Cutting a C₂₀H₁₂ hydrocarbon with one pentagon, three hexagons and one heptagon into fragments: lower bounds in the Hubbard model

The molecule is C₂₀H₁₂, with the SMILES C1=CC2=CC=CC3=C2C(=C2C=CC=C4C=CC3=C42)C=C1. Its 20 carbons, numbered in that order, have one π orbital each, and the 24 bonds are 1–2–…–18, 19–20, 1–20, 3–8, 7–17, 9–19, 10–18 and 14–18. The Hamiltonian is H = −t Σ hᵢⱼ + U Σ nᵢ↑nᵢ↓, where hᵢⱼ = Σσ (c†ᵢσ cⱼσ + h.c.) hops along a bond. Here t = 1 and U = 12, so energies are in units of t.

We bound E₀, the lowest energy of this finite lattice model with 20 π electrons, using interacting pieces of at most seven atoms.

Bounds are rounded outwards (lower ones down, upper ones up). Gaps and percentages come from the printed numbers.

From above, the best determinant found, which breaks spin symmetry with |n↑ − n↓| up to 0.99, gives −3.637 and a matrix-product state of bond dimension 300 gives E₀ ≤ −5.019, with a hopping energy of −9.81. For a lower bound, put xᵢ = nᵢ − 1 and qᵢ = xᵢ²/2. Since Σxᵢ = 0, the on-site terms equal 12Σqᵢ, and any multiple μΣxᵢ can be subtracted. If H is cut into pieces, E₀ is at least the sum of their lowest eigenvalues, each taken over all electron numbers N and spins S (Anderson's bound).

Start with the pentagons, hexagons and heptagons. Each term is shared equally among those of the five pieces that contain it. Here μ = 0. Like pieces share a row.

piece | how many | N, S | energy ≥
−(h₁₂ + h₁,₂₀ + h₂₃ + h₉,₁₉ + h₁₉,₂₀) − (1/2)(h₃₈ + h₈₉) + 12(q₁ + q₂ + q₁₉ + q₂₀) + 6(q₃ + q₉) + 4q₈ | 1 | 7, 1/2 | −1.533
−(h₃₄ + h₄₅ + h₅₆ + h₆₇) − (1/2)(h₃₈ + h₇₈) + 6(q₃ + q₇) + 12(q₄ + q₅ + q₆) + 4q₈ | 2 | 6, 0 | −1.369
−(1/2)(h₇₈ + h₈₉ + h₁₀,₁₈ + h₁₇,₁₈) − (h₇,₁₇ + h₉,₁₀) + 6(q₇ + q₉ + q₁₀ + q₁₇) + 4(q₈ + q₁₈) | 1 | 6, 0 | −1.522
−(h₁₄,₁₅ + h₁₅,₁₆ + h₁₆,₁₇) − (1/2)(h₁₄,₁₈ + h₁₇,₁₈) + 6(q₁₄ + q₁₇) + 12(q₁₅ + q₁₆) + 4q₁₈ | 1 | 5, 1/2 | −1.080

So E₀ ≥ −1.533 − 2×1.369 − 1.522 − 1.080 = −6.873. The pieces' ground states disagree: ⟨h₁₄,₁₈⟩ is 0.28 in {14, 15, 16, 17, 18} but 0.50 in {10, 11, 12, 13, 14, 18} (the trial state has 0.36), and ⟨q₉⟩ is 0.027 in {1, 2, 3, 8, 9, 19, 20} but 0.048 in {7, 8, 9, 10, 17, 18} (the trial state has 0.023). Moving a little of a term to the piece where it contributes the higher energy raises the sum.

The next table tunes the shares, then adds a free-electron piece that spans the whole graph (its minimum is −Σ|one-electron levels|), and then lets overlapping pieces trade terms Sᵢ·Sⱼ, xᵢxⱼ and longer hops that cancel in the sum. Each entry has its own tuned μ.

pieces | how many | atoms in each | equal | tuned | free piece | trades | gap/hopping energy | seconds
bonds | 24 | 2 | −17.09 | −16.84 | −16.42 | −16.42 | 116% | 4.3
stars (an atom and its neighbours) | 20 | 3–4 | −9.05 | −6.54 | −6.54 | −6.48 | 15% | 13
connected triples | 36 | 3 | −10.18 | −8.07 | −8.07 | −8.04 | 31% | 28
pentagons, hexagons and heptagons | 5 | 5–7 | −6.88 | −6.77 | −6.77 | −6.71 | 17% | 57
connected sets of four | 64 | 4 | −9.79 | −6.25 | −6.25 | −5.97 | 9.7% | 420
bonds with all their neighbours | 24 | 4–6 | −8.44 | −5.91 | −5.91 | −5.64 | 6.3% | 190

For the bonds with all their neighbours, the three steps remove 74%, 0% and 8% of the equal shares' gap. The stars end above the pentagons, hexagons and heptagons, although the latter have up to seven atoms.

Here is a whole certificate on the pentagons, hexagons and heptagons, with the shares from the column “tuned” rounded. Here μ = 0. A piece's slack is its mean in the trial state less its bound.

piece | copies | N, S | energy ≥ | slack
−(h₁₂ + h₁,₂₀ + h₂₃ + h₉,₁₉ + h₁₉,₂₀) − 0.6(h₃₈ + h₈₉) + 12(q₁ + q₂ + q₁₉ + q₂₀) + 6.7q₃ + 4.8q₈ + 4.9q₉ | 1 | 7, 1/2 | −1.605 | 0.342
−(h₃₄ + h₄₅ + h₅₆ + h₆₇) − 0.4(h₃₈ + h₇₈) + 5.3q₃ + 12(q₄ + q₅ + q₆) + 3.4q₇ + 3.5q₈ | 1 | 6, 0 | −1.389 | 0.262
−0.6(h₇₈ + h₁₀,₁₈) − (h₇,₁₇ + h₉,₁₀) − 0.4(h₈₉ + h₁₇,₁₈) + 8.6q₇ + 3.7q₈ + 7.1q₉ + 8.5q₁₀ + 6.9q₁₇ + 3.8q₁₈ | 1 | 6, 0 | −1.257 | 0.541
−(h₁₀,₁₁ + h₁₁,₁₂ + h₁₂,₁₃ + h₁₃,₁₄) − 0.4(h₁₀,₁₈ + h₁₄,₁₈) + 3.5(q₁₀ + q₁₈) + 12(q₁₁ + q₁₂ + q₁₃) + 5q₁₄ | 1 | 6, 0 | −1.395 | 0.248
−(h₁₄,₁₅ + h₁₅,₁₆ + h₁₆,₁₇) − 0.6(h₁₄,₁₈ + h₁₇,₁₈) + 7q₁₄ + 12(q₁₅ + q₁₆) + 5.1q₁₇ + 4.7q₁₈ | 1 | 5, 1/2 | −1.133 | 0.366

So E₀ ≥ −1.605 − 1.389 − 1.257 − 1.395 − 1.133 = −6.779. The slacks add up to 1.759, which is this certificate's gap up to rounding, and 31% of that lies in the piece on {7, 8, 9, 10, 17, 18}. The best entry in the table of all the cuts gives −5.64 ≤ E₀ ≤ −5.019.